Weighted clusters for a compass-type model on the lonsdaleite lattice, K = (−1, −1, −1)

Spins 1/2 with Pauli matrices σ = (X, Y, Z) sit on the infinite lonsdaleite lattice (hexagonal diamond). Its 3D cell has four sites (A1 to A4), and A4(−1,0,0) is A4 shifted by (−1,0,0) cells. Each cell's eight bonds form three symmetry classes:
class 1, K₁ = −1: x-bonds A1–A4, A2–A3 (making dimers)
class 2, K₂ = −1: y-bonds A1–A4(−1,0,0), A2–A3(−1,0,0); z-bonds A1–A4(0,1,0), A2–A3(0,1,0) (making chains)
class 3, K₃ = −1: x-bonds A1–A2, A3–A4(0,0,1) (making dimers)
H = Σ K σᵞᵢσᵞⱼ counts each bond once. Here γ is the bond's own axis. Bound the ground-state energy per site, e.

Bounds are rounded outwards (lower ones down, upper ones up). Gaps and percentages come from the printed numbers.

Let k₁, k₂, k₃ be the means of ⟨σᵞσᵞ⟩ over each class. Then e = −0.5 k₁ − k₂ − 0.5 k₃. A symmetry that permutes the bonds' axes permutes X, Y and Z with them, by a rotation that includes time reversal if the permutation is odd. A site's half of its bonds splits by axis into anticommuting sums, with norms (1, 0.5, 0.5) at A1. Their squares add, so e ≥ −√(1² + 0.5² + 0.5²) ≥ −1.2248.

Any state bounds e from above. These repeat a unit along the given cell vectors, perhaps with commuting or disjoint gates on top, so that interval arithmetic can evaluate them on the infinite lattice.
optimized unit | repeated by | e ≤
four unentangled spins | (1,0,0) (0,1,0) (0,0,1) | −1 + 10⁻⁶
four spins with 8 commuting gates exp(−iθSᶻSᶻ), one a bond, in local axes | (1,0,0) (0,1,0) (0,0,1) | −1.1211
one 16-site cluster | (1,2,0) (1,0,1) (1,0,−1) | −1.0849
one 16-site cluster joined by four 4-site gates | (1,2,0) (1,0,1) (1,0,−1) | −1.1157

For Anderson's cluster bound, spread one cell's total couplings, −2 for k₁, −4 for k₂ and −2 for k₃, over the matching terms in a cluster, to make an operator W. Averaged over its symmetry copies, ⟨W⟩ = 4e in the ground state, so e ≥ λ/4 for its lowest eigenvalue λ. The weights can be tuned, and other terms added with weights that cancel over equivalent places, since neither changes that average. These are four of 34 clusters tried with tuned weights, each the best trade-off of bound and simplicity in its size range, except III, picked as a weaker contrast:
I, A1 with its four neighbours and two further sites: A1, A4, A2, A4(−1,0,0), A4(0,1,0), A3(−1,0,0), A3(0,1,0)
II, A1 with its four neighbours and four further sites: A1, A4, A2, A4(−1,0,0), A4(0,1,0), A3(−1,0,0), A3(0,1,0), A1(1,0,0), A1(0,−1,0)
III, a hexagon with four of its twelve neighbours: A1, A4, A1(1,0,0), A4(1,1,0), A1(1,1,0), A4(0,1,0), A2, A3(0,0,−1), A2(1,1,0), A3(1,1,−1)
IV, A1 with its four neighbours and six further sites: A1, A4, A2, A4(−1,0,0), A4(0,1,0), A3(−1,0,−1), A3(0,1,−1), A3(−1,0,0), A3(0,1,0), A1(1,0,0), A1(0,−1,0)

The table has certified lower bounds on e, with the number of free weights in brackets. The gap is from a row's best bound to the best trial state's energy, relative to that energy's magnitude, 1.1211.
cluster | sites | bonds by class | equal weights | tuned weights | added pair terms | added four-site terms | gap | seconds
I | 7 | 1+4+1 | −1.1881 | −1.1715 (1) | −1.1715 (10) | −1.1715 (80) | 4.5% | 0.3
II | 9 | 1+6+1 | −1.1786 | −1.1627 (2) | −1.1627 (20) | not run | 3.7% | 0.2
III | 10 | 2+4+4 | −1.3040 | none free | −1.3040 (5) | not run | 16% | 0.2
IV | 11 | 1+6+3 | −1.2249 | −1.1537 (3) | −1.1537 (39) | not run | 2.9% | 2
On IV, tuned weights close 69% of the gap from −1.2249 and added pair terms none. The 9 sites of II beat the 10 of III by 0.1413.

Number the sites of IV from 1 to 11. Each row's terms share its weight evenly.
for | terms | equal weight | mean in a ground state of that W | tuned weight
k₁ | 1–2 | −2 | 0.826 | −2
k₂ | 1–4, 1–5 | −4/3 | 0.287 | −2.3
k₂ | 2–10, 2–11 | −4/3 | 0.365 | −0.9
k₂ | 3–8, 3–9 | −4/3 | 0.601 | −0.8
k₃ | 1–3 | −2/3 | 0.506 | −1.7
k₃ | 4–6, 5–7 | −4/3 | 0.930 | −0.3
Equal weights let k₂ be 0.287 on 1–4 but 0.601 on the equivalent 3–8. Tuning gives these two terms the weights −1.2 and −0.40, and both means become 0.346 in a mixture of the tuned W's lowest states. With these rounded weights, interval Cholesky factorization proves W ≥ −4.6150, so e ≥ −1.1538. The table's −1.1537 comes from a separate certificate, with the weights tuned to seven decimals.

The best lower bound is the table's entry for IV with tuned weights, whose certificate isn't printed. So −1.1537 ≤ e ≤ −1.1211, which is 0.1211 to 0.1537 below the unentangled state's −1. Diagonalizing 16 sites with periods (2,2,0) (1,−1,0) (0,0,1) gives an uncertified −1.1360.
uncertified mean | optimum of cluster IV | best trial state | difference × coefficient in e
k₁ | 0.8103 | 0.8866 | −0.0382
k₂ | 0.3459 | 0.2345 | 0.1114
k₃ | 0.8051 | 0.8866 | −0.0408
The last column adds up to 0.0324, which differs from cluster IV's gap of 0.0326 owing to rounding.

Retuning cluster IV, without added terms, at other values of K₃ gives these bounds, beside its uncertified means:
K₃ | e ≥ | k₁ | k₂ | k₃
−1.75 | −1.4789 | 0.90 | 0.23 | 0.91
−1.5 | −1.3665 | 0.88 | 0.26 | 0.89
−1.25 | −1.2576 | 0.85 | 0.30 | 0.85
−0.75 | −1.0571 | 0.76 | 0.40 | 0.74
−0.5 | −0.9703 | 0.69 | 0.46 | 0.65
0 | −0.8661 | 0.58 | 0.58 | 0.00
Used as a trial state at another K₃, the original ground state has energy e + (0.5 k₃)(K₃ + 1), which can't be below that row's bound. Since e ≤ −1.1211, K₃ = −0.5 gives k₃ ≥ (−0.9703 + 1.1211)/0.25 ≥ 0.603 and K₃ = −1.75 gives k₃ ≤ (−1.4789 + 1.1211)/(−0.375) ≤ 0.955.